Pairing of 28 active spin-½ fermions in an evenly spaced ladder of 10-fold levels: quasi-spin bounds

The model keeps six levels at ε = 0, 1, 2, 3, 4, 5 (in model units), with room for Ω = 5, 5, 5, 5, 5, 5 time-reversed pairs. All 28 spin-½ fermions are paired (seniority 0). With p_j pairs in level j, and S₊ = Σ S_j₊ creating a pair in any state,
H = 2 p₂ + 4 p₃ + 6 p₄ + 8 p₅ + 10 p₆ − G S₊S₋, G = 0.8.
Bound the lowest energy E in this sector.

Bounds are rounded outwards (lower ones down, upper ones up), and the terms that go into them to the safe side. Gaps come from the printed numbers, unless stated otherwise.

The levels are quasi-spins 5/2, 5/2, 5/2, 5/2, 5/2, 5/2, with S_j₊S_j₋ = p_j(Ω_j − p_j + 1). The Fermi sea p = (5, 5, 4, 0, 0, 0) gives E ≤ 26 − 0.8·(5·1 + 5·1 + 4·2) = 11.6. The total quasi-spin is ≤ 15, so its Casimir gives S₊S₋ ≤ 14·17 = 238 and E ≥ 26 − 0.8·238 = −164.4. The state φ that attains 238 fills each level to 7/15, and has energy (7/15)·150 − 190.4 ≤ −120.4.

Cauchy–Schwarz. With weights w = 0.19, 0.17, 0.16, 0.16, 0.16, 0.16 of sum 1, S₊S₋ ≤ Σ S_j₊S_j₋/w_j, so H ≥ Σ f_j(p_j) with convex f_j:
f₁ = −(0.8/0.19) p(6 − p), increments −21.1, −12.6, −4.2, 4.2, 12.6
f₂ = 2 p − (0.8/0.17) p(6 − p), increments −21.5, −12.1, −2.7, 6.7, 16.1
f₃ = 4 p − (0.8/0.16) p(6 − p), increments −21.0, −11.0, −1.0, 9.0, 19.0
f₄ = 6 p − (0.8/0.16) p(6 − p), increments −19.0, −9.0, 1.0, 11.0, 21.0
f₅ = 8 p − (0.8/0.16) p(6 − p), increments −17.0, −7.0, 3.0, 13.0, 23.0
f₆ = 10 p − (0.8/0.16) p(6 − p), increments −15.0, −5.0, 5.0, 15.0, 25.0
The 14 smallest increments end at −2.7 (next: −1.0) and give p = (3, 3, 2, 2, 2, 2), so E ≥ −37.9 − 36.36 − 32 − 28 − 24 − 20 ≥ −178.3.

Pair vibrations (RPA). Close the lowest three levels, with 15 pairs and energy 30. Let b = S_j₋/√Ω_j above and S_j₊/√Ω_j below. Then b†b is at most the number of excitations and [b, b†] ≤ 1, so Bogoliubov's sum of squares for true bosons, if stable, still bounds H from below. Give the bosons the coupling 0.065, and bound the other 0.735 of G by the Casimir. The modes solve
5/z + 5/(z − 2) + 5/(z − 4) + 5/(6 − z) + 5/(8 − z) + 5/(10 − z) = 1/0.065.
At z = 4.94 the left side is at most 1.013 + 1.701 + 5.320 + 4.717 + 1.634 + 0.989 < 1/0.065, so this chemical potential is stable, and the roots below that are ≤ 0.29, 2.38 and 4.94. Their shifts from the closed levels give the zero-point energy, and the missing pair counts at the chemical potential, so E ≥ 30 − 4.94 − (0.29 − 0) − (2.38 − 2) − (4.94 − 4) − 0.735·238 ≥ −151.5.

Two-level pieces. Write H as a sum of five pieces, each with one step of the spectrum and a share of G, so that E is at least the sum of their minima. With q pairs above level k, a piece is tridiagonal in q, for two quasi-spins that Perron–Frobenius makes maximal.
k | piece | quasi-spins | q | lowest ≥
1 | 2 q − 0.136 S₊S₋ | 5/2, 25/2 | 9 to 14 | −10.08
2 | 2 q − 0.176 S₊S₋ | 5, 10 | 4 to 14 | −24.53
3 | 2 q − 0.184 S₊S₋ | 15/2, 15/2 | 0 to 14 | −31.20
4 | 2 q − 0.176 S₊S₋ | 10, 5 | 0 to 10 | −33.84
5 | 2 q − 0.128 S₊S₋ | 25/2, 5/2 | 0 to 5 | −26.86
Piece 1 has diagonal (−3.488, −2.848, −1.664, 0.064, 2.336, 5.152) and off-diagonal −0.136·(√800, √1320, √1512, √1352, √840). Shifted by 10.08, its pivots are 6.59, 4.99, 3.52, 2.20, 1.05, 0.47 > 0.
Piece 5 has diagonal (−21.504, −20.272, −18.528, −16.272, −13.504, −10.224) and off-diagonal −0.128·(√840, √1352, √1512, √1320, √800). Shifted by 26.86, its pivots are 5.36, 4.02, 2.82, 1.80, 1.36, 7.0 > 0.
Summing all five, E ≥ −126.51.

Barta. No off-diagonal element of H is positive, so E is at least the least local energy Hψ/ψ of any ψ > 0. With the amplitude Π x_j^p_j on each placement of the 14 pairs, Hψ/ψ = Σ 2ε_j p_j − G[14 + (Σ p_j/x_j)(Σ (Ω_j − p_j) x_j)]. For x = 1, 0.928, 0.845, 0.774, 0.721, 0.67, the five lowest of the 4,221 fillings p and the highest are
(0, 0, 0, 5, 4, 5): 112 − 0.8·(14 + 19.4705·14.586) ≥ −126.40
(5, 5, 4, 0, 0, 0): 26 − 0.8·(14 + 15.122·11.67) ≥ −126.38
(0, 0, 0, 5, 5, 4): 110 − 0.8·(14 + 19.365·14.535) ≥ −126.38
(5, 4, 5, 0, 0, 0): 28 − 0.8·(14 + 15.228·11.753) ≥ −126.38
(5, 0, 5, 4, 0, 0): 44 − 0.8·(14 + 16.0852·12.369) ≥ −126.37
(2, 5, 0, 0, 2, 5): 76 − 0.8·(14 + 17.6246·13.258) ≥ −122.14
So E ≥ −126.40.

The projected BCS state (S₁₊ + 0.92 S₂₊ + 0.85 S₃₊ + 0.78 S₄₊ + 0.71 S₅₊ + 0.66 S₆₊)¹⁴|0⟩/14! has a squared norm of about 577926, the t¹⁴ coefficient of (1 + t)⁵ (1 + 0.8464 t)⁵ (1 + 0.7225 t)⁵ (1 + 0.6084 t)⁵ (1 + 0.5041 t)⁵ (1 + 0.4356 t)⁵. It has ⟨p⟩ ≈ 2.87, 2.65, 2.45, 2.23, 1.99, 1.81 and, from unrounded values, Σ 2ε_j⟨p_j⟩ ≤ 62.5195 and ⟨S₊S₋⟩ ≥ 233.3195, so E ≤ 62.5195 − 0.8·233.3195 ≤ −124.136. Barta's least and greatest local energies Hψ/ψ for a converged ψ > 0 (4,221 components, 0.2 s) give −124.140 ≤ E ≤ −124.139, with ⟨p⟩ ≈ 2.87, 2.65, 2.44, 2.22, 2.01, 1.81. That upper bound is a gain of 135.739 on the sea, of which this projected state misses 0.0022%.

The column G = 0.8 gives the gap from each lower bound above to −124.139, as a share of that gain. The other two use their own gains, and retuned, unrounded bounds.
method | G = 0.2 | G = 0.8 | G = 3.2 | time
Casimir | 212% | 30% | 6.5% | <1 ms
Cauchy–Schwarz | 87% | 40% | 31% | 70 ms
bosons | 120% | 20% | 4.6% | 0.2 s
two-level pieces | 42% | 1.7% | 0.091% | 0.1 s
Barta | 35% | 1.7% | 0.088% | 60 ms